CN¹²⁺ at a bond length of 0.4, 5fδ state: a lower bound for an excited state, by cutting at its nodes

An electron moves around two fixed nuclei on the z axis: A, of charge 7, at z = −0.2, and B, of charge 6, at z = 0.2. Its distances are a from A and b from B. In atomic units, without the constant Coulomb energy between A and B,
  H = −∇²/2 + V, with V = −7/a − 6/b.
Use the prolate spheroidal coordinates λ = 5(a + b)/2 and μ = 5(a − b)/2, and let p = λ² − μ², so that λ ≥ 1, −1 ≤ μ ≤ 1 and V = 5μ/p − 65λ/p. The eigenfunctions with angular momentum 2 about the axis can be taken to be (x + iy)² times a function of λ times a function of μ. E is the energy of the one with one node in λ and one node in μ, named here by its united-atom limit. Numerically, E ≈ −3.37704 (computed). The task is to prove E ≥ −3.38 without a basis set.

With the factor (x + iy)² taken out, 0.08p(H + 3.38) acts as the sum of
  L = −(λ² − 1)∂²/∂λ² − 6λ∂/∂λ + 0.2704λ² − 5.2λ and
  M = −(1 − μ²)∂²/∂μ² + 6μ∂/∂μ + 0.4μ − 0.2704μ².
Let F be L's eigenvalue with one node, and G be M's with one node. If −3.38 is replaced by a higher energy, F + G falls, because p > 0, and it vanishes at E. So the claim is that F + G ≥ 0. Numerically F ≈ −5.8940 and G ≈ 5.9098, so the two lower bounds can afford to lose 0.0158 between them.

To bound an eigenvalue with n nodes, cut the range at any n points. Vanishing there is n conditions, so by the min–max principle the eigenvalue is at least the lowest of the pieces' own lowest eigenvalues, for functions that vanish at the cuts. Nothing is lost if the cuts are at the true nodes. By Barta's inequality, a piece's lowest eigenvalue is at least the infimum of w = Lφ/φ, or Mφ/φ, for any smooth φ that is positive inside it. Take φ to be exp(−S) times a factor that vanishes at the cuts, with separate coefficients in S on each piece. Each round works on one variable, and first tries moving its cuts, if any are free to move. If there are none, or that wins back too little of the loss, it adds a term instead. The terms to try are drawn at random from a short list, with some constants sized from the computed mean of λ on its outermost piece. They are judged by the total over the pieces, since moving the cuts can share out a gain. Optimized values are only computed. The losses come from the printed numbers, as does the final percentage, which is rounded up.

A hydrogen-like 5f orbital with this energy has its radial node at r ≈ 1.54. At that distance from the axis in the midplane, λ = √(1 + 25r²), so first cut at λ = 7.8.
On 1 ≤ λ ≤ 7.8, with φ = (7.8 − λ) exp(−αλ),
  w = −α²(λ² − 1) + (6α − 5.2)λ + 0.2704λ² − 2α(λ² − 1)/(7.8 − λ) + 6λ/(7.8 − λ).
The best choice is α ≈ 0.315, for which inf w ≈ −6.87.
On λ ≥ 7.8, with φ = (λ − 7.8) exp(−αλ),
  w = −α²(λ² − 1) + (6α − 5.2)λ + 0.2704λ² + 2α(λ² − 1)/(λ − 7.8) − 6λ/(λ − 7.8).
The best choice is α ≈ 0.441, for which inf w ≈ −6.70.

First cut μ at the node of the united atom's spherical harmonic, μ = 0.
On −1 ≤ μ ≤ 0, with φ = −μ exp(−αμ),
  w = 2α(1 − μ²)/μ + 6 − α²(1 − μ²) + (0.4 − 6α)μ − 0.2704μ².
The best choice is α ≈ 0.000, for which inf w ≈ 5.33.
On 0 ≤ μ ≤ 1, with φ = μ exp(−αμ),
  w = 2α(1 − μ²)/μ + 6 − α²(1 − μ²) + (0.4 − 6α)μ − 0.2704μ².
The best choice is α ≈ 0.004, for which inf w ≈ 6.10.

Round 1. The bounds lose 0.98 on F and 0.58 on G, so work on F. An attempt to move the cut gains little. The piece whose bound is furthest below its own computed level is λ ≥ 7.8, where the best S is about 0.441λ, for which w is 22.45, −6.26, −6.09, 14.07 and 113.41 at λ = 8, 11, 15, 28 and 51. Try another term in S:
  term | inf w on each piece
  λ² | −6.366, −6.695
  λ³ | −6.494, −6.695
  1/(1 + λ) | −6.190, −5.890
  1/(10 + λ) | −6.192, −5.767
  ln(1 + λ) | −6.053, −5.779
On the unbounded piece, λ² or λ³ would send w to −∞, so neither is ever used there, and the last entry in such a row is just the old bound.
Keep ln(1 + λ), which has the highest total, so that S = αλ + β ln(1 + λ).

Round 2. The bounds lose 0.16 on F and 0.58 on G, so work on G. The lowest piece is −1 ≤ μ ≤ 0. A piece's level rises as it shrinks, so adjust the cut numerically, towards equal bounds. Rounded, the new cut is at μ = −0.017, and inf w on the pieces is 5.739 and 5.723.

Round 3. The bounds lose 0.16 on F and 0.19 on G, so work on G. An attempt to move the cut gains little. The piece whose bound is furthest below its own computed level is −0.017 ≤ μ ≤ 1, where the best S is about 0.0511μ, for which w is 6.01, 5.97, 5.93, 5.86 and 5.77 at μ = 0, 0.3, 0.5, 0.7 and 0.9. Try another term in S:
  term | inf w on each piece
  1/(2 − μ) | 5.9047, 5.8943
  μ² | 5.9115, 5.9080
  ln(1 + μ²) | 5.8884, 5.8833
Keep μ², which has the highest total, so that S = αμ + βμ².

Round 4. The bounds lose 0.16 on F and 0.0018 on G, so work on F. The lowest piece is 1 ≤ λ ≤ 7.8. A piece's level rises as it shrinks, so adjust the cut numerically, towards equal bounds. Rounded, the new cut is at λ = 7.74, and inf w on the pieces is −5.956 and −5.953.

Round 5. The bounds lose 0.062 on F and 0.0018 on G, so work on F. An attempt to move the cut gains little. The piece whose bound is furthest below its own computed level is 1 ≤ λ ≤ 7.74, where the best S is about 0.54062λ − 1.28 ln(1 + λ), for which w is −5.046, −5.858, −5.950, −5.862 and −5.765 at λ = 1.3, 2.8, 4.4, 5.9 and 7.2. Try another term in S:
  term | inf w on each piece
  λ³ | −5.9143, −5.9531
  1/λ | −5.9173, −5.8981
  ln(10 + λ) | −5.9056, −5.8972
  λ² | −5.9101, −5.9531
Keep ln(10 + λ), which has the highest total, so that S = αλ + β ln(1 + λ) + γ ln(10 + λ).

The bounds are now about −5.9056 and 5.9080, whose sum is safely positive. So it is enough to prove F ≥ −5.907 and G ≥ 5.907. On each piece, try subsets of the terms, and keep the fewest that leave room for rounding. Round their coefficients one at a time, optimizing the rest again. With these rounded coefficients, each piece's inequality is one for a polynomial on an interval, and is proved by Bernstein subdivision:
  1 ≤ λ ≤ 7.74: φ = (7.74 − λ) exp(−S) with S = 0.4513λ − 1.7 ln(1 + λ) + 2.4 ln(10 + λ) gives w ≥ −5.907
  λ ≥ 7.74: φ = (λ − 7.74) exp(−S) with S = 0.5161λ − 1.31 ln(1 + λ) + 0.5 ln(10 + λ) gives w ≥ −5.907
  −1 ≤ μ ≤ −0.017: φ = (−0.017 − μ) exp(−S) with S = 0.05μ − 0.015μ² gives w ≥ 5.907
  −0.017 ≤ μ ≤ 1: φ = (0.017 + μ) exp(−S) with S = 0.0505μ − 0.0152μ² gives w ≥ 5.907
Hence F + G ≥ 0, and E ≥ −3.38, which is within 0.088% of the computed E.